A massless particle in a sum of two powers: local-energy bounds for a nonlocal operator

In the continuum in three dimensions (ħ = c = 1), H = |p| + V(r), where |p| = √(−∇²) and V = r² + r^(3/2). Bound the lowest level E for ℓ = 0, ℓ = 1 and ℓ = 3. Gaps are relative to the kinetic energy.

Bounds are rounded outwards (lower ones down, upper ones up). Gaps come from the printed numbers.

Dividing out r^ℓ turns each sector into the radial problem in D = 3 + 2ℓ dimensions. The kernel of |p| is negative off the diagonal, so Barta's inequality survives: E ≥ inf L, with L = V + (|p|ψ)/ψ, for any positive ψ. Take ψ = z^h Q(z), with z = a²/(a² + r²), h = (D + 1)/2 and a polynomial Q. Since z^h is the Poisson kernel, |p| acts on it by a derivative in a, and further derivatives give |p|z^(h+j) = z^h Tⱼ(z)/a, with T₀ = 2hz − 1 and Tⱼ₊₁ = Tⱼ + [Tⱼ/2 − (1 − z)(hTⱼ + zTⱼ′)]/(h + j). For each number of terms, a is chosen anew and linear programs choose Q, which is rounded to integers, and interval arithmetic proves each infimum. The tables show L at a few radii, the Ritz upper bound from the same functions, and the gap between the two bounds.

For ℓ = 0, D = 3, and the recursion starts with T₀ = −1 + 4z, T₁ = −1/4 − 2z + 6z², T₂ = −1/8 − z/2 − 3z² + 8z³ and T₃ = −5/64 − z/4 − 3z²/4 − 4z³ + 10z⁴.
- a = 1 and Q = 1 give L = V + (−1 + 4z) ≥ 2.75, tightest at r ≈ 0.67. This ψ has ⟨|p|⟩ = 3/2 and ⟨V⟩ ≈ 1.8839.
- a = 1.2 and Q = 1 + 3230z give L = V + (−2695 − 21520z + 64600z²)/(4Q) ≥ 2.84, tightest at r ≈ 0.79.
- a = 1.5 and Q = 1 − 9z + 43z² give L = V + (−33 + 4z − 1464z² + 2752z³)/(12Q) ≥ 2.939, tightest at r ≈ 0.78.
- a = 1.5 and Q = 5 − 37z + 90z² − 24z³ give L = V + (−41 + 440z − 3792z² + 6528z³ − 1920z⁴)/(12Q) ≥ 2.975, tightest at r ≈ 0 and 0.90.
- a = 1.2 and Q = 64 − 733z + 3259z² − 4043z³ + 2111z⁴ − 381z⁵ give L ≥ 2.9973, tightest at r ≈ 0.55 and 1.0.
terms | L(0.12) | L(0.4) | L(0.8) | L(1.5) | L(4) | lower | upper | gap | lower bound's time
1 | 3.00 | 2.86 | 2.79 | 4.32 | 23.24 | 2.75 | 3.384 | 33% | 9 ms
2 | 3.13 | 3.01 | 2.85 | 3.84 | 20.24 | 2.84 | 3.014 | 9.1% | 0.2 s
3 | 3.015 | 3.001 | 2.940 | 3.478 | 16.40 | 2.939 | 3.0026 | 3.3% | 0.3 s
4 | 2.999 | 3.018 | 2.979 | 3.073 | 22.46 | 2.975 | 3.0025 | 1.4% | 0.4 s
6 | 3.0117 | 3.0009 | 2.9991 | 3.0206 | 21.69 | 2.9973 | 3.00154 | 0.22% | 0.3 s
With up to eight terms Ritz reaches 3.00147, which leaves a gap of 0.22% of the kinetic energy, itself about 1.91.

For ℓ = 1, D = 5, and the recursion starts with T₀ = −1 + 6z, T₁ = −1/6 − 2z + 8z², T₂ = −1/16 − 3z/8 − 3z² + 10z³ and T₃ = −1/32 − 3z/20 − 3z²/5 − 4z³ + 12z⁴.
- a = 1 and Q = 1 give L = V + (−1 + 6z) ≥ 3.97, tightest at r ≈ 0.91. This ψ has ⟨|p|⟩ = 5/2 and ⟨V⟩ ≈ 1.9281.
- a = 1.2 and Q = 1 + 2z give L = V + (−10 + 15z + 120z²)/(9Q) ≥ 4.03, tightest at r ≈ 0.88.
- a = 1.5 and Q = 1 − 13z + 105z² give L = V + (−259 − 354z − 20112z² + 50400z³)/(72Q) ≥ 4.15, tightest at r ≈ 0.93.
- a = 1.5 and Q = 5 − 39z + 96z² − 39z³ give L = V + (−175 + 4152z − 30752z² + 59520z³ − 24960z⁴)/(80Q) ≥ 4.23, tightest at r ≈ 0 and 1.0.
- a = 1.5 and Q = 1 + 2642z − 22055z² + 67814z³ − 66075z⁴ + 21912z⁵ give L ≥ 4.2595, tightest at r ≈ 0, 0.66 and 1.1.
terms | L(0.15) | L(0.5) | L(1) | L(2) | L(5) | lower | upper | gap | lower bound's time
1 | 4.95 | 4.40 | 4.00 | 7.03 | 35.41 | 3.97 | 4.429 | 17% | 9 ms
2 | 4.61 | 4.30 | 4.07 | 7.00 | 35.30 | 4.03 | 4.287 | 9.5% | 0.2 s
3 | 4.44 | 4.32 | 4.16 | 5.93 | 27.60 | 4.15 | 4.267 | 4.3% | 0.3 s
4 | 4.262 | 4.287 | 4.231 | 4.395 | 36.13 | 4.23 | 4.2633 | 1.2% | 0.4 s
6 | 4.2770 | 4.2625 | 4.2601 | 4.2773 | 34.40 | 4.2595 | 4.26180 | 0.085% | 0.5 s
With up to eight terms Ritz reaches 4.26177, which leaves a gap of 0.084% of the kinetic energy, itself about 2.71.

For ℓ = 3, D = 9, and the recursion starts with T₀ = −1 + 10z, T₁ = −1/10 − 2z + 12z², T₂ = −1/40 − z/4 − 3z² + 14z³ and T₃ = −1/112 − z/14 − 3z²/7 − 4z³ + 16z⁴.
- a = 1.2 and Q = 1 give L = V + (−5 + 50z)/6 ≥ 6.05, tightest at r ≈ 1.1. This ψ has ⟨|p|⟩ = 15/4 and ⟨V⟩ ≈ 2.7010.
- a = 1.5 and Q = 1 + 3769z give L = V + (−3779 − 75280z + 452280z²)/(15Q) ≥ 6.1, tightest at r ≈ 0.99.
- a = 1 and Q = 9 − 15z + 7z² give L = V + (−307 + 4730z − 8040z² + 3920z³)/(40Q) ≥ 6.13, tightest at r ≈ 1.1.
- a = 2 and Q = 1 + 5925z − 24097z² + 26492z³ give L = V + (−63731 − 2158250z + 36970440z² − 124131280z³ + 118684160z⁴)/(560Q) ≥ 6.288, tightest at r ≈ 0 and 1.2.
- a = 1.5 and Q = 284 − 2224z + 5822z² − 4648z³ + 406z⁴ + 621z⁵ give L ≥ 6.3032, tightest at r ≈ 0.72 and 1.2.
terms | L(0.2) | L(0.6) | L(1.2) | L(2.5) | L(6) | lower | upper | gap | lower bound's time
1 | 7.40 | 6.66 | 6.09 | 10.93 | 50.18 | 6.05 | 6.451 | 10% | 10 ms
2 | 6.59 | 6.31 | 6.19 | 10.74 | 48.71 | 6.1 | 6.332 | 5.8% | 0.2 s
3 | 7.10 | 6.27 | 6.17 | 10.92 | 50.16 | 6.13 | 6.349 | 5.4% | 0.3 s
4 | 6.326 | 6.330 | 6.288 | 11.020 | 50.59 | 6.288 | 6.3099 | 0.54% | 0.4 s
6 | 6.437 | 6.3076 | 6.3034 | 9.480 | 50.95 | 6.3032 | 6.30803 | 0.12% | 0.6 s
With up to eight terms Ritz reaches 6.30800, which leaves a gap of 0.12% of the kinetic energy, itself about 4.02.

The step from ℓ = 0 to ℓ = 1 is between 1.2580 and 1.2645.